Carrying a lower bound's operators from one geometry to the next: 9 electrons in 6 orbitals of Cl···F···H with F 2.79 Å from Cl and 0.98 Å from H

The reacting complex Cl···F···H, with F 2.79 Å from Cl and 0.98 Å from H, in a straight line. It lies along z. We keep 9 electrons in 6 localized ROHF/cc-pVDZ orbitals of the doublet, and freeze the other 18. Filled in the mean field: 1 = σ(F–H), 2 = s(Cl), 3 = px(Cl), 4 = py(Cl). Half filled: 5 = pz(Cl). Empty: 6 = σ*(F–H).

Let a_p and b_p remove an up and a down electron from orbital p, and E_pq = a_p†a_q + b_p†b_q. Then H = Σ h_pq E_pq + ½ Σ (pq|rs) (E_pq E_rs − δ_qr E_ps) is defined by these rounded integrals, with h_pq = h_qp and (pq|rs) = (qp|rs) = (rs|pq). Any others are set to zero. That can drop small repulsion integrals, apart from their mean field, which we add to h. With that and the rounding, this H is only a model of the active space. Energies are in millihartree.
h11 = −3132, h22 = −4340, h33 = −3645, h44 = −3645, h55 = −3698, h66 = −1898, h12 = 16, h15 = 46, h16 = −272, h25 = −52, h26 = −33, h56 = −65
(11|11) = 917, (11|22) = 163, (11|33) = 160, (11|44) = 160, (11|55) = 172, (11|66) = 708, (22|22) = 583, (22|33) = 532, (22|44) = 532, (22|55) = 539, (22|66) = 153, (33|33) = 531, (33|44) = 472, (33|55) = 478, (33|66) = 150, (44|44) = 531, (44|55) = 478, (44|66) = 150, (55|55) = 544, (55|66) = 160, (66|66) = 655
(16|16) = 183, (23|23) = 116, (24|24) = 116, (25|25) = 117, (34|34) = 29, (35|35) = 30, (45|45) = 30, (56|56) = 2
(11|12) = 7, (11|15) = 23, (11|16) = 142, (11|25) = 26, (11|56) = −9, (22|12) = −3, (22|15) = −11, (22|16) = 19, (22|26) = 7, (22|56) = 16, (33|12) = −3, (33|15) = −10, (33|16) = 18, (33|26) = 6, (33|56) = 14, (44|12) = −3, (44|15) = −10, (44|16) = 18, (44|26) = 6, (44|56) = 14, (55|12) = −3, (55|15) = −11, (55|16) = 22, (55|26) = 5, (55|56) = 16, (66|12) = 6, (66|15) = 19, (66|16) = 25, (66|25) = 23, (66|26) = −2, (66|56) = −12
(12|25) = −3, (15|25) = −2, (16|25) = 6, (16|26) = 2, (16|56) = 8, (23|36) = 2, (24|46) = 2, (25|26) = 5

E₀ is the lowest energy of this finite-basis H for 9 electrons with total spin 1/2. ⟨H⟩ is linear in the moments γ_pq = ⟨E_pq⟩ and Γ(pq|rs) = ⟨E_pq E_rs⟩ − δ_qr γ_ps, the spin-free one- and two-electron reduced density matrices (RDMs). As H is real, we can take the state to be real, with γ_pq = γ_qp and Γ(pq|rs) = Γ(rs|pq) = Γ(qp|sr). Minimizing ⟨H⟩ over all values of the moments that meet a chosen set of necessary conditions is a semidefinite program, and gives a lower bound (the variational 2-RDM method, or bootstrap).

Our operators are the excitations E_pq, the triplet excitations M_pq = √6 b_p†a_q, the singlet pairs S_pq = b_q a_p + b_p a_q, the triplet pairs T_pq = √6 a_q a_p, the hole pairs S† and T†, and c_p = √2 a_p and c†. The square roots only clear fractions. Averaging a state over all directions of its spin leaves γ and Γ unchanged, so we always do so, for trial states too. Then γ and Γ determine the averages of our operators' products. Normal ordering gives
⟨E_pq†E_rs⟩ = δ_pr γ_qs + Γ(qp|rs)
⟨M_pq†M_rs⟩ = 3δ_pr γ_qs − Γ(qp|rs) − 2Γ(qs|rp)
⟨S_pq†S_rs⟩ = Γ(pr|qs) + Γ(ps|qr)

The N-representability conditions that we impose are:
- Sum rules, two for the number of electrons and one for the total spin: Σ γ_pp = 9, Σ_r Γ(pq|rr) = 8γ_pq and Σ Γ(pq|qp) = −24.
- Box bounds: 0 ≤ γ_pp ≤ 2, 0 ≤ Γ(pp|qq) ≤ 4, and any other γ is within ±1 and Γ within ±2.
- ⟨A†A⟩ ≥ 0 for each single operator A above.
- The square O†O has ⟨O†O⟩ ≥ 0 for every real combination O of the operators in a chosen basis, so that their moment matrix ⟨A†B⟩ is positive semidefinite. It has a block for each type of operator, and the constant 1 counts as type E. Complete blocks give the P (S, T), Q (S†, T†) and G (E, M) conditions.

This H is small enough to diagonalize, so we do that first. To make a trial state, we take the main kets of the exact lowest state, and optimize and round their amplitudes. This trial state, which we don't normalize, gives an upper bound. In its kets, pq creates the singlet pair a_p†b_q† + a_q†b_p†, pp creates a_p†b_p†, and a lone p creates a_p†.
ψ = 500|11 22 33 44 5⟩ − 45|22 33 44 66 5⟩ − 5|16 22 33 44 5⟩ + 3|22 33 44 66 1⟩ + 2|16 33 44 55 2⟩ + |11 33 44 55 6⟩
Its energy is U ≈ −19965.482, and its correlation energy, counted from its first ket, is 16.5. The orbitals hold 1.98, 2.00, 2.00, 2.00, 1.00 and 0.02 electrons. By the gap we mean U minus the lower bound, and by a gain or loss a rise or fall of the lower bound. We also solve with complete blocks beforehand, and use that bound and E₀ to judge our progress and decide when to stop.

We start from 36 operators, and add 4 by a quick search that, after each solve, takes the candidate with the highest estimated gain per operator. That gives this basis:
Complete blocks: S†, T†
Block M: M56, M66
Block S: S11, S66
The bound is then −19968.330.

At each step we look for single operators or small groups that would rule out the current minimizer, and shortlist them, mainly by cheap estimates that use ψ. We try each candidate by solving again, and keep the one that raises the bound most per operator. Those that we show or work through are picked afterwards: the winner, and a sample that favours large gains and violations. Choices are made before rounding, and ties or very near ties are broken arbitrarily. Gains, losses and computed bounds follow from the rounded gaps, so a very small gain or loss shows as zero. Moments, matrix entries, weights and other diagnostics are each rounded from unrounded values, so they can disagree in the last digits, or show as zero when small. Numbers are computed in floating point unless they are called proved. Proved bounds are rounded outwards, and the windows between them come from the printed numbers, as do percentages. By the minimizer we mean the optimal moments, taken near their analytic centre if they aren't unique.

The dual solution is a certificate: it writes ⟨H⟩ as the bound plus nonnegative terms, such as weighted squares. A term's slack is its value in ψ, so the slacks add up to the gap and show where the bound, or ψ, falls short. In a tight certificate, an operator's square can therefore have a large weight only if the operator nearly annihilates ψ. A certificate's split into squares isn't unique, so squares that we quote in different places can come from different splits. If a square averages to −v at the minimizer, forcing it up to zero should raise the bound by about kv²/2, where k is its stiffness. A new operator often gains more than that, since it allows other squares too. One extra solve gives the stiffness of every square: 1/k = gᵀ(∇²Φ)⁻¹g, where g is the gradient of that average with respect to the independent moments, and Φ = −μ Σ log det is the interior-point solver's barrier, summed over the blocks and scalar inequalities, at the central path's point with μ = gap/200.

Step 1. The gap is 2.848. We try 28 candidates, and show 7.
(a) The minimizer has Γ(16|66) = −0.050 (0.00 in ψ; coefficient 50 in ⟨H⟩, counting every term with this moment), Γ(11|66) = 0.00, Γ(16|61) = 0.00 and Γ(66|66) = 0.02. For O = S16 + 0.8 S66,
⟨O†O⟩ = [Γ(11|66) + Γ(16|61)] + 1.28Γ(66|66) + 3.2Γ(16|66) = 0.000 + 0.026 − 0.160 = −0.134, against 0.027 in ψ.
Adding S16 would give the enlarged matrix the lowest eigenvalue −0.12, whose eigenvector's square has stiffness 100, which suggests a gain of 0.72. It gains 0.426.
(b) The minimizer has Γ(16|56) = −0.127 (−0.01 in ψ; coefficient 16 in ⟨H⟩), Γ(11|11) = 1.98, Γ(11|15) = 0.01, Γ(11|55) = 1.98, Γ(15|51) = −0.98, Γ(16|16) = −0.19 and Γ(66|66) = 0.018. For O = S66 + 0.2 S15 + 0.1 S11,
⟨O†O⟩ = 2Γ(66|66) + 0.04[Γ(11|55) + Γ(15|51)] + 0.02Γ(11|11) + 0.8Γ(16|56) + 0.4Γ(16|16) + 0.08Γ(11|15) = 0.036 + 0.040 + 0.040 − 0.102 − 0.076 + 0.001 = −0.061, against 0.035 in ψ.
Adding S15 would give eigenvalue −0.060 and stiffness 660, so we expect 1.2. It gains 1.481.
Gains from other candidates: E16 and E66 → 0.177; E56 and E61 → 0.275; M16 → 0.421; S26 → 0.095; S55 → 0.069.
We keep S15, which takes a singlet pair from σ(F–H) and pz(Cl). The new certificate has S15 in the square of S66 + 0.09 S11 + 0.012 S15, with weight 294, and its cross terms with S15 supply 14 of the coefficient 16 of Γ(16|56) in ⟨H⟩.

Step 2. The gap is 1.367. We try 28 candidates, and show 7.
Slack in each block or other part of the certificate, leaving out any that rounds to zero: single operators 0.01, M 0.09, S† 0.49, T† 0.78.
Terms with most slack, taking at most one from each block: the square of T16† − 0.95 T15† + 0.89 T12† + 0.89 T25† + … with weight 15 has 0.69; the square of S16† + 0.32 S25† + 0.31 S12† − 0.21 S15† + … with weight 139 has 0.32.
add | lowest eigenvector of the enlarged matrix | eigenvalue −v | eigenvector's square in ψ | k | kv²/2 | gain
E11, E16, E66 | 0.8 E16 + 0.6 E66 + 0.04 E11 | −0.055 | 0.028 | 510 | 0.77 | 0.404
E16, E22, E55 | 0.7 E16 − 0.6 E55 + 0.3 E22 | −0.063 | 0.010 | 150 | 0.30 | 0.326
E16, E61, E66 | 0.7 E16 + 0.7 E66 + 0.1 E61 | −0.080 | 0.020 | 350 | 1.1 | 0.568
E16, E66 | 0.7 E16 + 0.7 E66 | −0.049 | 0.025 | 580 | 0.70 | 0.388
M16 | 0.7 M66 − 0.7 M16 + 0.05 M56 | −0.20 | 0.027 | 63 | 1.3 | 0.590
S16 | 0.7 S16 + 0.7 S66 + 0.1 S11 + … | −0.17 | 0.003 | 110 | 1.6 | 0.606
S26 | 0.8 S66 − 0.6 S26 + 0.07 S11 + … | −0.024 | 0.0060 | 230 | 0.066 | 0.092
We keep S16, which takes a singlet pair from σ(F–H) and σ*(F–H). Since S16 takes an electron from the nearly empty σ*(F–H), it nearly annihilates ψ, and its square averages to only 0.0005 there. The new certificate has S16 in the square of S66 + 0.09 S11 + 0.006 S16 + …, with weight 300, and its cross terms with S16 supply 7.7 of the coefficient 50 of Γ(16|66) in ⟨H⟩.

In tables, O combines the new operators, and perhaps some already in the basis, so that its square has a negative average at the minimizer.

Steps 3 to 5, showing only what we keep:
step | gap | add | O | ⟨O†O⟩ | in ψ | gain
3 | 0.761 | S56 | S16 + 0.9 S56 | −0.031 | 0.0062 | 0.159
4 | 0.602 | M61 | M66 + 0.01 M61 | −0.0011 | 0.00011 | 0.122
5 | 0.480 | S26 | S66 − 0.8 S26 + 0.1 S11 | −0.043 | 0.011 | 0.111

With 5 operators added, the gap is 0.369. We stop here, and accept this gap against the 0.046 that complete blocks would leave. We try removing each operator in turn, and drop S34† and T34†, which add little. The gap is then 0.369.

The sum-of-squares certificate for the conditions that we chose, rounded to rational numbers and verified in exact arithmetic, proves E₀ ≥ −19965.852. These are some of its main squares:
weight | operator | slack
330 | S16† + 0.18 S11† − 0.04 S15† + … | 0.026
324 | S66 + 0.09 S11 + … | 0.001
181 | S11† + 0.09 S66† + 0.05 S15† + … | 0.004
129 | M66 + 0.05 M56 + … | 0.022
Since S16† puts an electron into the nearly full σ(F–H), it nearly annihilates ψ, and its square averages to only 0.0005 there.
To see why S66 and S11 go together, note that S66|22 33 44 66 5⟩ = S11|11 22 33 44 5⟩. These kets have amplitudes −45 and 500 in ψ, so they cancel in S66 + 0.09 S11. Its square averages to 0.00014 in ψ, against 0.032 for S66 alone.
Note that S11†|22 33 44 66 5⟩ = S66†|11 22 33 44 5⟩. These kets have amplitudes −45 and 500 in ψ, so they cancel in S11† + 0.09 S66†. Its square averages to 0 in ψ, against 0.032 for S11† alone.

With the trial state, we have proved −19965.852 ≤ E₀ ≤ −19965.481, a window of 0.371, or 2.2% of ψ's correlation energy. Our earlier diagonalization gave E₀ ≈ −19965.503, so the lower bound is off by 0.349 and the upper by 0.022.

The next geometry: 9 electrons in 6 orbitals of Cl···F···H with F 1.82 Å from Cl and 1.57 Å from H. The orbitals are now 1 = σ(F–Cl), 2 = s(Cl), 3 = px(Cl), 4 = py(Cl), 5 = s(H), 6 = σ*(F–Cl). We number each geometry's orbitals to match the last as well as we can, by their names, integrals and mean-field density, and carry each operator over by those numbers. H now has these integrals:
h11 = −3828, h22 = −4475, h33 = −3838, h44 = −3838, h55 = −2083, h66 = −3356, h12 = −214, h15 = −279, h16 = 250, h25 = −15, h26 = 148, h56 = 579
(11|11) = 657, (11|22) = 365, (11|33) = 359, (11|44) = 359, (11|55) = 288, (11|66) = 539, (22|22) = 598, (22|33) = 538, (22|44) = 538, (22|55) = 189, (22|66) = 414, (33|33) = 541, (33|44) = 480, (33|55) = 187, (33|66) = 387, (44|44) = 541, (44|55) = 187, (44|66) = 387, (55|55) = 539, (55|66) = 289, (66|66) = 497
(12|12) = 30, (13|13) = 11, (14|14) = 11, (15|15) = 27, (16|16) = 179, (23|23) = 117, (24|24) = 117, (25|25) = 12, (26|26) = 63, (34|34) = 30, (35|35) = 3, (36|36) = 20, (45|45) = 3, (46|46) = 20, (56|56) = 68
(11|12) = 38, (11|15) = 15, (11|16) = 150, (11|25) = 25, (11|26) = −68, (11|56) = −54, (22|12) = −7, (22|15) = 64, (22|16) = −100, (22|25) = −19, (22|26) = 17, (22|56) = −100, (33|12) = 11, (33|15) = 56, (33|16) = −81, (33|25) = −5, (33|26) = −12, (33|56) = −87, (44|12) = 11, (44|15) = 56, (44|16) = −81, (44|25) = −5, (44|26) = −12, (44|56) = −87, (55|12) = 5, (55|15) = −61, (55|16) = 34, (55|25) = 16, (55|26) = −15, (55|56) = 111, (66|12) = 18, (66|15) = 21, (66|16) = 78, (66|25) = 10, (66|26) = −36, (66|56) = −51
(12|15) = 7, (12|16) = −8, (12|25) = 18, (12|26) = −41, (12|56) = −5, (13|23) = 7, (13|35) = 6, (13|36) = −14, (14|24) = 7, (14|45) = 6, (14|46) = −14, (15|16) = −35, (15|25) = −2, (15|26) = −3, (15|56) = −37, (16|25) = 7, (16|26) = −13, (16|56) = 24, (23|35) = 2, (23|36) = −13, (24|45) = 2, (24|46) = −13, (25|26) = −27, (25|56) = 5, (26|56) = 2, (35|36) = −8, (45|46) = −8

As before, we first diagonalize H, solve with complete blocks, and make a trial state:
ψ = 200|11 22 33 44 5⟩ − 37|22 33 44 66 5⟩ + 22|15 22 33 44 6⟩ − 9|22 33 44 55 6⟩ + 8|22 33 44 66 1⟩ − 7|12 33 44 66 5⟩ + 7|16 22 33 44 5⟩ − 6|11 33 44 66 5⟩ + 5|11 33 44 56 2⟩ − 4|11 22 33 44 6⟩ − 4|11 22 33 66 5⟩ − 4|11 22 44 66 5⟩ + 4|22 33 44 55 1⟩ − 3|11 33 44 55 6⟩ + 2|11 26 33 44 5⟩ − 2|11 33 44 55 2⟩ − 2|12 33 44 55 6⟩
Its energy is U ≈ −20168.665, and its correlation energy, counted from its first ket, is 46. The orbitals hold 1.91, 1.99, 2.00, 2.00, 1.00 and 0.10 electrons.

With the same 43 operators, the bound is −20299.3 and the gap is 130.6. This is what removing some of them would lose, for the last H and for this one:
operator | loss before | loss now
M66 | 0.126 | 2.4
S11 | 2.70 | 0.1
S15 | 1.574 | 0.0
S11† | 117.2 | 907
S14† | 5.62 | 536
S26† | 24.14 | 1080
S45† | 15.13 | 460
S56† | 43.7 | 514
T13† | 5.62 | 421

Steps 1 and 2, showing only what we keep:
step | gap | add | O | ⟨O†O⟩ | in ψ | gain
1 | 130.6 | S55 | S55 + 0.8 S56 | −2.1 | 0.01 | 109.0
2 | 21.55 | M16, M55 | M16 − 0.5 M56 − 0.2 M61 + 0.1 M55 | −0.090 | 0.049 | 3.43

Step 3. The gap is 18.12. We try 23 candidates, and show 8.
Slack by part: single operators 0.3, M 3.6, S 2.5, S† 5.7, T† 6.0.
Terms with most slack: the square of S12† − 0.95 S22† − 0.73 S11† − 0.48 S15† + … with weight 39 has 4.6; the square of T15† + 0.34 T16† + 0.25 T12† − 0.15 T56† + … with weight 26 has 3.9.
add | eigenvector | −v | in ψ | k | kv²/2 | gain
E31, E35, E36 | 0.8 E36 + 0.5 E31 + 0.3 E35 | −0.041 | 0.0007 | 170 | 0.14 | 0.00
E41, E46 | 0.8 E46 + 0.6 E41 | −0.028 | 0.0008 | 220 | 0.09 | 0.00
M22 | 0.8 M16 + 0.4 M22 + 0.3 M66 − 0.2 M61 + … | −0.0060 | 0.035 | 1400 | 0.03 | 0.25
M26 | 0.8 M26 + 0.5 M66 + 0.3 M56 + 0.07 M61 + … | −0.055 | 0.058 | 190 | 0.29 | 0.67
M33 | 0.6 M66 + 0.5 M16 + 0.4 M56 − 0.3 M33 + … | −0.019 | 0.093 | 160 | 0.03 | 0.00
M62 | 0.9 M16 + 0.2 M66 − 0.2 M61 + 0.08 M62 + … | −0.039 | 0.039 | 1200 | 0.91 | 1.57
S12 | 0.9 S66 − 0.2 S56 + 0.2 S55 − 0.1 S12 + … | −0.036 | 0.028 | 3000 | 1.9 | 1.62
S22 | 0.8 S66 − 0.3 S56 + 0.2 S15 + 0.04 S22 + … | −0.0056 | 0.028 | 11000 | 0.17 | 0.28
We keep S12, which takes a singlet pair from σ(F–Cl) and s(Cl). The new certificate has S12 in the square of S66 − 0.32 S56 + 0.24 S15 − 0.13 S12 + …, with weight 41, and its cross terms with S12 supply −21 of the coefficient −26 of Γ(16|26) in ⟨H⟩.

Step 4. The gap is 16.50. We try 23 candidates, and show 8.
(a) The minimizer has Γ(56|66) = 0.04 (−0.01 in ψ; coefficient −102 in ⟨H⟩) and Γ(66|66) = 0.15 (0.08 in ψ). For A = M66, B = M56 and C = M65,
⟨A†A⟩ = 3γ66 − 3Γ(66|66) = 0.128
⟨A†B⟩ = −3Γ(56|66) = −0.118, ⟨B†B⟩ = 3γ66 − 2Γ(55|66) − Γ(56|65) = 0.124
⟨A†C⟩ = 3γ56 − 3Γ(56|66) = −0.52, ⟨B†C⟩ = −3Γ(56|56) = 0.21, ⟨C†C⟩ = 3γ55 − 2Γ(55|66) − Γ(56|65) = 2.78
So O = A + 0.6B + 0.14C has ⟨O†O⟩ = −0.025, against 0.20 in ψ.
Adding M65 would give eigenvalue −0.035 and stiffness 570, so we expect 0.35. It gains 0.88.
(b) The minimizer has Γ(11|66) = 0.16 (0.03 in ψ). For A = M16, B = M61, C = M55 and D = M62,
⟨A†A⟩ = 3γ66 − 2Γ(11|66) − Γ(16|61) = 0.3421
⟨A†B⟩ = −3Γ(16|16) = 1.2194, ⟨B†B⟩ = 3γ11 − 2Γ(11|66) − Γ(16|61) = 5.410
⟨A†C⟩ = −2Γ(15|56) − Γ(16|55) = −0.479, ⟨B†C⟩ = −2Γ(15|56) − Γ(16|55) = −0.479, ⟨C†C⟩ = 3γ55 − 3Γ(55|55) = 2.75
⟨A†D⟩ = −3Γ(16|26) = −0.366, ⟨B†D⟩ = 3γ12 − 2Γ(12|66) − Γ(16|62) = 0.00, ⟨C†D⟩ = −2Γ(25|56) − Γ(26|55) = 0.12, ⟨D†D⟩ = 3γ22 − 2Γ(22|66) − Γ(26|62) = 5.41
So O = A − 0.2B + 0.13C + 0.06D has ⟨O†O⟩ = −0.0050, against 0.026 in ψ.
Adding M62 would give eigenvalue −0.024 and stiffness 1600, so we expect 0.46. It gains 0.91.
Gains from other candidates: E31, E35 and E36 → 0.00; E31 and E36 → 0.00; M21 → 0.73; M22 → 0.16; M26 → 0.34; S22 → 0.24.
We keep M62, which moves an electron from s(Cl) to σ*(F–Cl) and flips its spin.

Step 5. The gap is 15.59. We try 21 candidates, and show 9.
(a) The minimizer has Γ(56|66) = 0.04 (−0.01 in ψ; coefficient −102 in ⟨H⟩) and Γ(66|66) = 0.15 (0.08 in ψ). For A = M66, B = M56, C = M16 and D = M65,
⟨A†A⟩ = 3γ66 − 3Γ(66|66) = 0.152
⟨A†B⟩ = −3Γ(56|66) = −0.130, ⟨B†B⟩ = 3γ66 − 2Γ(55|66) − Γ(56|65) = 0.126
⟨A†C⟩ = −3Γ(16|66) = −0.039, ⟨B†C⟩ = −2Γ(15|66) − Γ(16|65) = 0.090, ⟨C†C⟩ = 3γ66 − 2Γ(11|66) − Γ(16|61) = 0.34
⟨A†D⟩ = 3γ56 − 3Γ(56|66) = −0.54, ⟨B†D⟩ = −3Γ(56|56) = 0.23, ⟨C†D⟩ = −3Γ(16|56) = 0.22, ⟨D†D⟩ = 3γ55 − 2Γ(55|66) − Γ(56|65) = 2.77
So O = A + 0.8B − 0.2C + 0.1D has ⟨O†O⟩ = −0.027, against 0.24 in ψ.
Adding M65 would give eigenvalue −0.032 and stiffness 690, so we expect 0.35. It gains 0.89.
(b) The minimizer has Γ(22|66) = 0.38 (0.18 in ψ) and Γ(56|66) = 0.04 (−0.01 in ψ; coefficient −102 in ⟨H⟩). For A = M26, B = M66 and C = M56,
⟨A†A⟩ = 3γ66 − 2Γ(22|66) − Γ(26|62) = 0.020
⟨A†B⟩ = −3Γ(26|66) = −0.063, ⟨B†B⟩ = 3γ66 − 3Γ(66|66) = 0.15
⟨A†C⟩ = −2Γ(25|66) − Γ(26|65) = −0.004, ⟨B†C⟩ = −3Γ(56|66) = −0.130, ⟨C†C⟩ = 3γ66 − 2Γ(55|66) − Γ(56|65) = 0.13
So O = A + 0.8B + 0.7C has ⟨O†O⟩ = −0.072, against 0.16 in ψ.
Adding M26 would give eigenvalue −0.044 and stiffness 260, so we expect 0.25. It gains 0.68.
Gains from other candidates: M25 → 0.10; M26 and M65 → 1.65; M33 → 0.00; M51 → 0.13; S22 → 0.22; S22 and S25 → 0.42; S22, S25 and S44 → 0.47.
We keep M65, which moves an electron from s(H) to σ*(F–Cl) and flips its spin. The new certificate has M65 in the square of M16 − 0.51 M56 − 0.3 M66 − 0.08 M65 + …, with weight 43, and its cross terms with M65 supply 22 of the coefficient 48 of Γ(16|56) in ⟨H⟩.

Step 6. The gap is 14.70. We try 20 candidates, and show 12.
(a) The minimizer has Γ(16|55) = −0.13 (−0.03 in ψ; coefficient 68 in ⟨H⟩) and Γ(16|33) = 0.00 (−0.06 in ψ; coefficient −162 in ⟨H⟩). For A = E16, B = E55, C = E33 and D = E61,
⟨A†A⟩ = γ66 + Γ(16|61) = 0.12
⟨A†B⟩ = Γ(16|55) = −0.130, ⟨B†B⟩ = γ55 + Γ(55|55) = 1.22
⟨A†C⟩ = Γ(16|33) = 0.00, ⟨B†C⟩ = Γ(33|55) = 2.04, ⟨C†C⟩ = γ33 + Γ(33|33) = 3.78
⟨A†D⟩ = Γ(16|16) = −0.39, ⟨B†D⟩ = Γ(16|55) = −0.13, ⟨C†D⟩ = Γ(16|33) = 0.00, ⟨D†D⟩ = γ11 + Γ(16|61) = 1.80
So O = A + 0.7B − 0.4C + 0.3D has ⟨O†O⟩ = −0.13, against 0.050 in ψ.
Adding E16, E33, E55 and E61 would give eigenvalue −0.080 and stiffness 1300, so we expect 4.2. They gain 3.43.
(b) The minimizer has Γ(22|66) = 0.39 (0.18 in ψ) and Γ(56|66) = 0.04 (−0.01 in ψ; coefficient −102 in ⟨H⟩). For A = M26, B = M66 and C = M56,
⟨A†A⟩ = 3γ66 − 2Γ(22|66) − Γ(26|62) = 0.021
⟨A†B⟩ = −3Γ(26|66) = −0.071, ⟨B†B⟩ = 3γ66 − 3Γ(66|66) = 0.18
⟨A†C⟩ = −2Γ(25|66) − Γ(26|65) = 0.000, ⟨B†C⟩ = −3Γ(56|66) = −0.135, ⟨C†C⟩ = 3γ66 − 2Γ(55|66) − Γ(56|65) = 0.13
So O = A + 0.7B + 0.6C has ⟨O†O⟩ = −0.057, against 0.13 in ψ.
Adding M26 would give eigenvalue −0.056 and stiffness 190, so we expect 0.30. It gains 0.76.
Gains from other candidates: M15 → 0.10; M21 → 0.78; M22 → 0.05; M33 → 0.00; M44 → 0.00; M51 → 0.10; S22 → 0.22; S22 and S25 → 0.41; S22, S25 and S33 → 0.46; S25 → 0.18.
We keep E16, E33, E55 and E61. Note that E55|11 22 33 44 5⟩ = 0.5 E33|11 22 33 44 5⟩. So this ket of ψ is annihilated by E55 − 0.5 E33. Its square averages to 0.005 in ψ, against 1.0 for E55 alone. The new certificate has E33 in the square of E16 + 0.78 E55 − 0.39 E33 + 0.22 E61, with weight 41, and its cross terms with E33 supply −40 of the coefficient −162 of Γ(16|33) in ⟨H⟩.

With 10 operators added, the gap is 11.27. We stop here to keep the program small. We try removing each operator in turn, but drop none.

The sum-of-squares certificate for the conditions that we chose, rounded to rational numbers and verified in exact arithmetic, proves E₀ ≥ −20179.94. These are some of its main squares:
weight | operator | slack
66 | M16 − 0.26 M56 − 0.19 M61 − 0.19 M66 + … | 1.9
64 | S56 + 0.79 S55 − 0.16 S15 + 0.11 S16 + … | 0.7
41 | E16 + 0.78 E55 − 0.39 E33 + 0.22 E61 | 0.4
35 | S66 + 0.63 S55 − 0.26 S26 + 0.24 S16 + … | 0.6
Note that M16|22 33 44 66 5⟩ = −M61|11 22 33 44 5⟩. These kets have amplitudes −37 and 200 in ψ, so they cancel in M16 − 0.18 M61. Its square averages to 0.053 in ψ, against 0.24 for M16 alone.

With the trial state, we have proved −20179.94 ≤ E₀ ≤ −20168.66, a window of 11.28, or 25% of ψ's correlation energy. Our earlier diagonalization gave E₀ ≈ −20168.99, so the lower bound is off by 10.95 and the upper by 0.33.

Here is a summary, with the gap that each H has if we give it the final basis, or complete blocks:
F–Cl minus F–H in Å | gap at first | added | dropped | kept | gap then | with the final basis | with complete blocks
1.81 | 2.848 | 5 | 2 | 43 | 0.369 | 0.295 | 0.046
0.25 | 130.6 | 10 | 0 | 53 | 11.27 | 11.27 | 2.823